Casimir inequalities for the spin-1 Heisenberg dimerized J₁–J₂ chain

Each cell n ∈ ℤ has spins aₙ and bₙ of length 1 (ħ = 1), and

H = Σₙ [aₙ·bₙ − bₙ·aₙ₊₁ + 2 (aₙ·aₙ₊₁ + bₙ·bₙ₊₁)].

Bound the ground-state energy per cell, e, in exact rationals by adding angular momenta.

Bounds and percentage ranges are rounded outwards (lower ends down, upper ends up), but a fraction's decimal after ≈ is rounded to the nearest. The gap and percentages come from the printed bounds.

Averaged over n, let x = ⟨aₙ·bₙ⟩, y = ⟨bₙ·aₙ₊₁⟩ and z = ⟨aₙ·aₙ₊₁ + bₙ·bₙ₊₁⟩/2, so that e = x − y + 4z. A block here is two groups of spins, with one coupling inside each and one between them. The pairs in a group of total length A add up to [A(A + 1) − Σs(s + 1)]/2, and groups of lengths A ≥ B have a scalar product in [−B(A + 1), AB]. A block's lowest level, averaged over its images under the lattice's symmetries, is a linear inequality on the means, and a linear program combines these.

Single bonds give x ≥ −2, y ≤ 1 and z ≥ −2, so e ≥ −2 − 1 − 8 = −11.

Blocks of three spins:
- a₁·(b₁ + a₂) ≥ −1×(2 + 1), so x + z ≥ −3 (the last optimum had −4).
- a₂·(a₁ + a₃) ≥ −1×(2 + 1), so z ≥ −3/2 (was −2).
Then e = (x + z) − y + 3z ≥ −3 − 1 − 9/2 = −17/2 = −8.5. An optimal point is x = −3/2, y = 1, z = −3/2.

Blocks of four spins:
- a₂·(a₁ + b₂ + a₃) ≥ −1×(3 + 1), so x + 2z ≥ −4 (was −9/2).
Then e = (x + 2z) − y + 2z ≥ −4 − 1 − 3 = −8. An optimal point is x = −1, y = 1, z = −3/2. Such blocks of five or six gain nothing in x, y and z alone.

All two-group blocks of up to six among seven consecutive spins (ordered a₁, b₁, a₂, …), with 9 unknowns, stay at −8.

From above, take products of blocks in which two groups at full length are coupled to their least total spin. The projection theorem gives the moments, and a bond between blocks has their product. Periods of 1, 2, 3 and 4 cells were searched.
- Single spins, repeated every two cells: point a₁, b₂ up and b₁, a₂ down. Then x = −1, y = 1 and z = −1, so e ≤ −6.
- Pairs: nothing lower was found.
- Up to four spins, repeated every four cells: couple b₁ + a₂ + b₃ (spin 3) with b₂ to total spin 2, pointing down, so that, for example, ⟨b₁·b₂⟩ = −4/3, ⟨bᶻ₁⟩ = −8/9 and ⟨bᶻ₂⟩ = 2/3; likewise a₃ + b₄ + a₅ with a₄, pointing up. Then x = (−2×64/81 − 2×4/3)/4 = −86/81, y = (2×1 + 2×16/27)/4 = 43/54 and z = (−4×64/81 − 4×4/3)/8 = −86/81, so e ≤ −989/162 ≈ −6.1049.

Numerically, locally translation-invariant density matrices on 7 spins certify e ≥ −7.508 (0.7 s for the best cluster tried), and a matrix-product state of bond dimension 32 certifies e ≤ −7.211 (1 s). The gap between the rational bounds −8 and −989/162 is 1.90, about 26% of |e| ≈ 7.211. By the numerical bounds, the rational lower bound's own error is 25 to 42% of that gap.

The matrix-product state has x = −1.1342, y = 0.9268 and z = −1.2876 (uncertified). Its excess over −8, which includes its own error, is the sum of each inequality's slack times its multiplier:

inequality | slack | multiplier | product
x + 2z ≥ −4 | 0.2906 | 1 | 0.2906
y ≤ 1 | 0.0732 | 1 | 0.0732
z ≥ −3/2 | 0.2124 | 2 | 0.4248

These products, from the rounded means, add up to 0.7886.

With coupling J on the z bonds, e = x − y + 2Jz. The inequalities above give:

J | optimal x, y, z | e ≥
0 to 1 | −2, 1, −1 | −3 − 2J
1 to 4 | −1, 1, −3/2 | −2 − 3J